Relaxation rate of a birth–death process with stimulated and spontaneous emission

A count n = 0, 1, 2, … rises by one at rate b(n) = (n + 1) (stimulated and spontaneous emission) and falls by one at rate d(n) = 3n + 2 min(n, 3) (decay + service). Bound the generator's gap Δ, with no cut-off on n.

Bounds are rounded outwards (lower ones down, upper ones up), and the constant B in Hardy's inequality is rounded up. Percentages come from the printed bounds.

For any observable f, the differences f(n+1) − f(n) decay under a tridiagonal matrix whose row n is −d(n), a(n) = b(n) + d(n+1), −b(n+1). Constants drop out, so its lowest level is Δ. A positive trial vector with successive ratios v(n) gives Chen's Barta-type bound Δ ≥ inf κ(n), κ = a(n) − d(n)/v(n−1) − b(n+1)v(n).
With v = 1, κ = 2 for n ≥ 3, and runs 4, 4, 4, 2, 2, 2, …. Its least value is at n = 3, so Δ ≥ 2.
With v = 5/4, κ = 0.35n + 2.7 for n ≥ 3, and runs 3.5, 4.25, 5, 3.75, 4.1, 4.45, …. Its least value is at n = 0, so Δ ≥ 7/2.

From π(n+1)/π(n) = b(n)/d(n+1), the equilibrium π runs 0.80, 0.16, 0.032, 0.0064, …, with median 0. Hardy's inequality gives Δ ≥ 1/(4B), where B is the largest product of a tail's probability and the resistance Σ1/(πb) between it and the median. From the unrounded π, the largest is 0.2002 × 1.250 for n ≥ 1. So Δ ≥ 1/(4 × 0.251) ≥ 0.996.

To force κ ≥ x, take p(n) = b(n+1)v(n) from the pivots p(n) = a(n) − x − b(n)d(n)/p(n−1):
n | b | d | a | p at x = 3.91, rounded down | at 3.92, up
0 | 1 | 0 | 6 | 2.09 | 2.08
1 | 2 | 5 | 12 | 3.3 | 3.28
2 | 3 | 10 | 18 | 4.99 | 4.94
3 | 4 | 15 | 22 | 6.06 | 5.94
4 | 5 | 18 | 26 | 7.23 | 6.93
5 | 6 | 21 | 30 | – | 7.9
6 | 7 | 24 | 34 | – | 8.82
7 | 8 | 27 | 38 | – | 9.6
8 | 9 | 30 | 42 | – | 9.96
9 | 10 | 33 | 46 | – | 8.95
10 | 11 | 36 | 50 | – | 1.84
11 | 12 | 39 | 54 | – | −204
As p(4) ≥ (6/5)b(5), continue with v = 6/5. Then κ(5 + j) − 3.91 ≥ 0.3j + 0.19 ≥ 0, so Δ ≥ 3.91. The pivot −204 shows that a finite block has a level at or below 3.92, so Δ ≤ 3.92.

The same two tests, with x optimized:
pivots kept | tail v | Δ ≥ | Δ ≤ | width over the best upper bound | seconds
2 | 5/4 | 3.74 | 4.65 | 23% | 0.03
4 | 11/9 | 3.9104 | 4.05 | 3.6% | 0.02
6 | 7/6 | 3.9156 | 3.943 | 0.70% | 0.02
8 | 9/8 | 3.91677 | 3.9215 | 0.12% | 0.02
10 | 11/10 | 3.91689 | 3.91767 | 0.020% | 0.02
12 | 11/10 | 3.91690 | 3.91703 | 0.0033% | 0.02
14 | 11/10 | 3.91690 | 3.91693 | <0.001% | 0.02

So 3.91690 ≤ Δ ≤ 3.91693, a width of under 0.001% of the upper bound. Hardy reaches 25% of that bound, and v = 5/4 reaches 89%. The test function n has ⟨b⟩/Var n ≈ 1.25/0.318, about 1.00 times that bound (uncertified).